The Lipkin–Meshkov–Glick model with 50 fermions: bounds from sums of squares

50 fermions occupy two 50-fold levels a distance 100 apart, in the multiplet of largest quasi-spin. They have the pair-scattering term −(S₊² + S₋²)/2 and an exchange term −0.5 (S_x² + S_y²). On the 51 states of S = 25, with [S_x, S_y] = iS_z,
H = −1.5 S_x² + 0.5 S_y² + 100 S_z.
Bound the lowest eigenvalue E.

Bounds are rounded outwards (lower ones down, upper ones up). Gaps and percentages come from the printed numbers, unless stated otherwise.

A coherent state along the unit vector n has ⟨S_x²⟩ = 612.5 n_x² + 12.5, so ⟨H⟩ = −918.75 n_x² + 306.25 n_y² + 2500 n_z − 12.5. At n = (0, 0, −1), E ≤ −2512.50. At the unrounded minimum the curvatures of ⟨H⟩/S are 26.50 and 124.5, so harmonic fluctuations would lower its −2512.500 by (√124.5 − √26.50)²/4, to −2521.530 (uncertified). With m the projection on the unrounded best n, the states m = 24 and 23 lie 75.5 and 152 above m = 25, and |⟨25|H|23⟩| ≈ 35.0. Mixing m ≥ 23 gives E ≤ −2520.171, m ≥ 21 gives E ≤ −2521.286, m ≥ 17 gives E ≤ −2521.448 and m ≥ 9 gives E ≤ −2521.450.

Berezin–Lieb. H is an integral over coherent-state projectors, which resolve the identity, of a function found by S_x → 26 n_x and S_x² → 26·26.5 n_x² − 13. So E is at least that function's minimum on the sphere. The function is −1033.5 n_x² + 344.5 n_y² + 2600 n_z + 13. Adding 1309.1 (n² − 1) and completing squares, E ≥ 13 − 1309.1 − 1300²/1309.1 ≥ −2587.07.

Real squares. Adding 1.96 times the Casimir S_x² + S_y² + S_z² = 650 gives H + 1274 = 0.46 S_x² + 2.46 S_y² + 1.96 S_z² + 100 S_z. Completing each square, E ≥ −1274 − 50²/1.96 ≥ −2549.52. Equality would need the sharp values S_x = 0, S_y = 0 and S_z ≈ −25.5, against ΔS_x ΔS_y ≥ |⟨S_z⟩|/2 ≈ 12.75.

Complex squares are positive too, and bring in the commutators:
A = 0.492 S_x − 1.107 iS_y, A†A = 0.242064 S_x² + 1.225449 S_y² + 0.544644 S_z,
B = 1.992 S_z + 49.4465, B†B = 3.968064 S_z² + 196.994856 S_z + 2444.95636225.
With 1.992 times the Casimir,
H + 1294.8 = 0.492 S_x² + 2.492 S_y² + 1.992 S_z² + 100 S_z = A†A/0.492 + B†B/1.992 + r S_y² − 49.4465²/1.992,
where r = 2.492 − 1.107²/0.492 ≈ 0.0013 > 0. So E ≥ −1294.8 − 49.4465²/1.992 ≥ −2522.19.

Diagonalization gives E ≤ −2521.45034, which is about 8.95 below the best coherent state's −2512.500. Gaps are shares of that 8.95. The ground state's unrounded moments give ⟨A†A/0.492⟩ ≈ 0.081, ⟨B†B/1.992⟩ ≈ 0.65 and ⟨r S_y²⟩ ≈ 0.0074. The harmonic estimate is too low by 0.89%. The best sums of squares of polynomials of degree d in the spin give these bounds, beside the (uncertified) moments of their dual solutions. Each row has its own certificate, which isn't printed, so d = 1 can beat the rounded squares above.
d | operators | E ≥ | gap | ⟨S_x²⟩ | ⟨S_y²⟩ | ⟨S_z²⟩ | ⟨S_z⟩ | time
1 | 4 | −2522.18072 | 8.2% | 27.95 | 5.51 | 616.53 | −24.83 | 30 ms
2 | 9 | −2521.45040 | 0.00067% | 26.01 | 5.94 | 618.05 | −24.85 | 70 ms
exact | – | −2521.45035 | – | 26.01 | 5.94 | 618.05 | −24.85 | –

For other spins, with the linear terms multiplied by S/25, the energy, that scale and each method's gap are below. The row S = 25 uses the figures above, and the others unrounded ones.
S | E ≤ | scale | Berezin–Lieb | real squares | d = 1 | d = 2
6 | −148.81 | 1.81 | 864% | 371% | 33% | ≤0.01%
25/2 | −635.47 | 4.22 | 776% | 332% | 16% | ≤0.01%
25 | −2521.45 | 8.95 | 733% | 314% | 8.2% | 0.00067%
50 | −10043.46 | 18.5 | 710% | 303% | 4.1% | ≤0.01%
100 | −40087.54 | 37.5 | 698% | 298% | 2.1% | ≤0.01%